A Schur complement for a lattice exciton on the complete bipartite graph of 2 + 3 sites

The bonds ⟨ij⟩ are 1–3, 1–4, 1–5, 2–3, 2–4, 2–5. An electron hops with amplitude −t and a hole with −t′. They have energy U on the same site and V on bonded sites. Enclose the lowest eigenvalue E₀ for
  (a) t = 1; t′ = 3; U = −6; V = −2
  (b) t = 3; t′ = 4; U = −3; V = 0
  (c) t = 2; t′ = 3; U = −8; V = −2

Bounds, including intermediate ones, are rounded outwards (lower ones down, upper ones up). Percentages come from the rounded numbers as printed.

(a) Let ψ depend on the particles' sites, in the order named. No off-diagonal element is positive, so by Perron–Frobenius some ground state is nonnegative and has every symmetry. Up to the site permutations (3 4 5), (1 2) and (3 4), the amplitudes (with their weights) are ψ₁ on [1,1] (2), ψ₂ on [1,2] (2), ψ₃ on [1,3] (6), ψ₄ on [3,1] (6), ψ₅ on [3,3] (3), ψ₆ on [3,4] (6). The weight w counts the configurations that share an amplitude. H is symmetric for the squared norm Σ wψ², and ⟨H⟩ = Σ wψ(Hψ)/Σ wψ². On the amplitudes, H acts as
  (Hψ)₁ = −6ψ₁ − 9ψ₃ − 3ψ₄
  (Hψ)₂ = −9ψ₃ − 3ψ₄
  (Hψ)₃ = −3ψ₁ − 3ψ₂ − 2ψ₃ − ψ₅ − 2ψ₆
  (Hψ)₄ = −ψ₁ − ψ₂ − 2ψ₄ − 3ψ₅ − 6ψ₆
  (Hψ)₅ = −2ψ₃ − 6ψ₄ − 6ψ₅
  (Hψ)₆ = −2ψ₃ − 6ψ₄

Single out ψ₁, which has the lowest diagonal entry. Call its index a, and write Hₐₖ for the coefficient of ψₖ in (Hψ)ₐ. The block Q of the other amplitudes has no positive off-diagonal element. So for any positive vector u, it exceeds the diagonal matrix of the ratios dₖ = (Qu)ₖ/uₖ by a sum of squares. Eliminating those amplitudes then proves H ≥ E, if E is below every dₖ and Σₖ HₐₖHₖₐ/(dₖ − E) ≤ Hₐₐ − E. With u = (4, 4, 4, 5, 3) the ratios are −12, −31/4, −45/4, −62/5, −32/3, and E = −12.96 passes:
  27/(−31/4 + 12.96) + 3/(−45/4 + 12.96) ≤ 6.9368 ≤ −6 + 12.96 = 6.96.

For an upper bound, ψ = (16, 8, 9, 8, 10, 5) has Hψ = (−201, −105, −110, −100, −126, −66) and ⟨H⟩ = (−6432 − 1680 − 5940 − 4800 − 3780 − 1980)/(512 + 128 + 486 + 384 + 300 + 150) = −879/70 ≤ −12.5571. Ignoring the degeneracy H₁₁ = H₅₅, second-order perturbation theory, Hₐₐ − Σₖ HₐₖHₖₐ/(Hₖₖ − Hₐₐ), gives −6 − 27/4 − 3/4 = −13.5, provably too low.

Hence −12.96 ≤ E₀ ≤ −12.5571, a gap of 6.1% of the trial energy's depth below the best unsymmetrized configuration (at −6). Numerically (uncertified) E₀ ≈ −12.5630, so the lower bound has 99% of the slack.

(b) Now
  (Hψ)₁ = −3ψ₁ − 12ψ₃ − 9ψ₄
  (Hψ)₂ = −12ψ₃ − 9ψ₄
  (Hψ)₃ = −4ψ₁ − 4ψ₂ − 3ψ₅ − 6ψ₆
  (Hψ)₄ = −3ψ₁ − 3ψ₂ − 4ψ₅ − 8ψ₆
  (Hψ)₅ = −6ψ₃ − 8ψ₄ − 3ψ₅
  (Hψ)₆ = −6ψ₃ − 8ψ₄

Single out ψ₁. With u = (6, 5, 5, 5, 4) the ratios are −35/2, −63/5, −14, −17, −35/2, and E = −18.16 passes:
  48/(−63/5 + 18.16) + 27/(−14 + 18.16) ≤ 15.1235 ≤ −3 + 18.16 = 15.16.

For an upper bound, ψ = (7, 6, 5, 5, 5, 4) has Hψ = (−126, −105, −91, −91, −85, −70) and ⟨H⟩ = (−1764 − 1260 − 2730 − 2730 − 1275 − 1680)/(98 + 72 + 150 + 150 + 75 + 96) ≤ −17.8455. Ignoring the degeneracy H₁₁ = H₅₅, second-order perturbation theory gives −3 − 16 − 9 = −28, provably too low.

Hence −18.16 ≤ E₀ ≤ −17.8455, a gap of 2.1% of the trial energy's depth below the best unsymmetrized configuration (at −3). Numerically E₀ ≈ −17.8534, so the lower bound has 97% of the slack.

(c) Now
  (Hψ)₁ = −8ψ₁ − 9ψ₃ − 6ψ₄
  (Hψ)₂ = −9ψ₃ − 6ψ₄
  (Hψ)₃ = −3ψ₁ − 3ψ₂ − 2ψ₃ − 2ψ₅ − 4ψ₆
  (Hψ)₄ = −2ψ₁ − 2ψ₂ − 2ψ₄ − 3ψ₅ − 6ψ₆
  (Hψ)₅ = −4ψ₃ − 6ψ₄ − 8ψ₅
  (Hψ)₆ = −4ψ₃ − 6ψ₄

Single out ψ₁. With u = (3, 3, 3, 4, 2) the ratios are −15, −31/3, −12, −31/2, −15, and E = −15.92 passes:
  27/(−31/3 + 15.92) + 12/(−12 + 15.92) ≤ 7.8942 ≤ −8 + 15.92 = 7.92.

For an upper bound, ψ = (6, 3, 3, 3, 4, 2) has Hψ = (−93, −45, −49, −48, −62, −30) and ⟨H⟩ = (−1116 − 270 − 882 − 864 − 744 − 360)/(72 + 18 + 54 + 54 + 48 + 24) = −706/45 ≤ −15.6888. Ignoring the degeneracy H₁₁ = H₅₅, second-order perturbation theory gives −8 − 9/2 − 2 = −14.5, provably too high.

Hence −15.92 ≤ E₀ ≤ −15.6888, a gap of 3.0% of the trial energy's depth below the best unsymmetrized configuration (at −8). Numerically E₀ ≈ −15.6968, so the lower bound has 97% of the slack.